Twelve quantum particles joined as a zigzag strip of ten triangles: bounds from springs

Twelve distinguishable particles of mass 1 move in the three-dimensional continuum at zero total momentum. They are bonded along 1–2, 1–3, 2–3, 2–4, 3–4, 3–5, 4–5, 4–6, 5–6, 5–7, 6–7, 6–8, 7–8, 7–9, 8–9, 8–10, 9–10, 9–11, 10–11, 10–12, 11–12, and H = Σpᵢ²/2mᵢ + Σ_bonds v(r), with ħ = 1. Bound the ground-state energy E for v = −1/r and v = r.

Bounds are rounded outwards (lower ones down, upper ones up), and the constants in their formulas in the safe direction. Percentages come from the printed numbers.

If the kinetic energy is at least Σap², with each p conjugate to its bond, then E is at least the sum of the lowest levels e(a) of ap² + v. The naive split divides each particle's 1/2m equally among its bonds. Any springs kr²/2 on the bonds give a split that wastes nothing: if their ground state has ⟨r²⟩ = (3/2)D on a bond, then a = kD²/2 and p = Σₗ⟨rₗ·r⟩pₗ/⟨r²⟩ (optimized Hall–Post). In the tables D, a and e are rounded down in turn, and sums count each bond of a row. For k = 1 the normal modes' z = ω² solve (z − 6)(z⁴ − 14z³ + 69z² − 138z + 89)(z⁶ − 22z⁵ + 191z⁴ − 822z³ + 1785z² − 1704z + 398) = 0, and are 0.334, 1.23, 2.35, 3.19, 3.67, 4.36, 4.39, 5.23, 5.31, 5.96, 6, so Σω = ΣD ≈ 20.6.
bonds | naive a | D | a
1–2, 11–12 | 1/4 + 1/6 = 5/12 | 1.098162 | 0.602979
1–3, 10–12 | 1/4 + 1/8 = 3/8 | 1.072273 | 0.574884
2–3, 10–11 | 1/6 + 1/8 = 7/24 | 0.961018 | 0.461777
2–4, 9–11 | 1/6 + 1/8 = 7/24 | 1.009884 | 0.509932
3–4, 9–10 | 1/8 + 1/8 = 1/4 | 0.924689 | 0.427524
3–5, 8–10 | 1/8 + 1/8 = 1/4 | 0.976746 | 0.477016
4–5, 8–9 | 1/8 + 1/8 = 1/4 | 0.922124 | 0.425156
4–6, 7–9 | 1/8 + 1/8 = 1/4 | 0.972837 | 0.473205
5–6, 7–8 | 1/8 + 1/8 = 1/4 | 0.920851 | 0.423983
5–7, 6–8 | 1/8 + 1/8 = 1/4 | 0.970783 | 0.471209
6–7 | 1/8 + 1/8 = 1/4 | 0.920721 | 0.423863

For v = −1/r, scaling gives e(a) = −0.25/a. The best springs obey k ∝ 1/D^(3/2), solved by iteration (0.1 s) and rounded.
bond | naive e | e at k = 1 | tuned k | D | a | e
1–2 (×2) | −0.6000 | −0.4147 | 0.51 | 1.4704 | 0.5513 | −0.4535
1–3 (×2) | −0.6667 | −0.4349 | 0.55 | 1.4064 | 0.5439 | −0.4597
2–3 (×2) | −0.8572 | −0.5414 | 0.75 | 1.1396 | 0.4870 | −0.5134
2–4 (×2) | −0.8572 | −0.4903 | 0.72 | 1.1706 | 0.4933 | −0.5068
3–4 (×2) | −1.0000 | −0.5848 | 0.9 | 1.0103 | 0.4593 | −0.5444
3–5 (×2) | −1.0000 | −0.5241 | 0.84 | 1.0583 | 0.4703 | −0.5316
4–5 (×2) | −1.0000 | −0.5881 | 0.96 | 0.9659 | 0.4478 | −0.5583
4–6 (×2) | −1.0000 | −0.5284 | 0.88 | 1.0239 | 0.4612 | −0.5421
5–6 (×2) | −1.0000 | −0.5897 | 0.99 | 0.9468 | 0.4437 | −0.5635
5–7 (×2) | −1.0000 | −0.5306 | 0.9 | 1.0089 | 0.4580 | −0.5459
6–7 | −1.0000 | −0.5899 | 1 | 0.9416 | 0.4433 | −0.5640
Summing over bonds gives E ≥ −18.9622 (naive), −11.0439 (k = 1) and −11.0024 (tuned k). Parabolas α + 0.126 kr²/2 that touch v lie above it, so envelope theory gives Σα + (3/2)Σω ≤ −14.6474 + 27.4922 × √0.126, and E ≤ −4.8886. A Gaussian with variances sD has ⟨H⟩ ≤ 6.8731/s − 16.021/√s, so E ≤ −9.3361 at s = 0.736. Write it as exp(−ρ²/4s). Any function of this hyperradius ρ sees at most −0.83311∇² − 89.923/ρ in 33 dimensions, the operator that reproduces those terms, so E ≤ −9.4784.
Thus −11.0024 ≤ E ≤ −9.4784. Relative to the best upper bound, the three splits fall short by 100%, 17% and 16%, and the envelope misses by 48%. Tuning the springs closes 3% of the gap left at k = 1.

For v = r, scaling gives e(a) ≥ 2.3381 a^(1/3). The best springs obey k ∝ 1/√D, solved by iteration (0.1 s) and rounded.
bond | naive e | e at k = 1 | tuned k | D | a | e
1–2 (×2) | 1.746 | 1.97528 | 0.9 | 1.148836 | 0.593920 | 1.96534
1–3 (×2) | 1.686 | 1.94412 | 0.91 | 1.118009 | 0.568724 | 1.93715
2–3 (×2) | 1.550 | 1.80720 | 0.97 | 0.984133 | 0.469731 | 1.81752
2–4 (×2) | 1.550 | 1.86795 | 0.95 | 1.032180 | 0.506062 | 1.86322
3–4 (×2) | 1.472 | 1.76136 | 0.99 | 0.936315 | 0.433959 | 1.77016
3–5 (×2) | 1.472 | 1.82686 | 0.97 | 0.989260 | 0.474638 | 1.82382
4–5 (×2) | 1.472 | 1.75810 | 1 | 0.928556 | 0.431108 | 1.76627
4–6 (×2) | 1.472 | 1.82199 | 0.97 | 0.983135 | 0.468778 | 1.81629
5–6 (×2) | 1.472 | 1.75649 | 1 | 0.926277 | 0.428994 | 1.76338
5–7 (×2) | 1.472 | 1.81942 | 0.97 | 0.980345 | 0.466122 | 1.81285
6–7 | 1.472 | 1.75632 | 1 | 0.926105 | 0.428835 | 1.76316
Summing over bonds gives E ≥ 32.200 (naive), 38.43386 (k = 1) and 38.43516 (tuned k). Parabolas α + 0.803 kr²/2 that touch v lie above it, so envelope theory gives Σα + (3/2)Σω ≤ 13.570 + 30.287 × √0.803, and E ≤ 40.711. A Gaussian with variances sD has ⟨H⟩ ≤ 7.5717/s + 33.474 √s, so E ≤ 38.546 at s = 0.589. Functions of its hyperradius see at most −0.91779∇² + 5.8714 ρ in 33 dimensions, so E ≤ 38.532.
Thus 38.43516 ≤ E ≤ 38.532. Relative to the best upper bound, the three splits fall short by 16%, 0.25% and 0.25%, and the envelope misses by 5.7%. Tuning the springs closes 1% of the gap left at k = 1.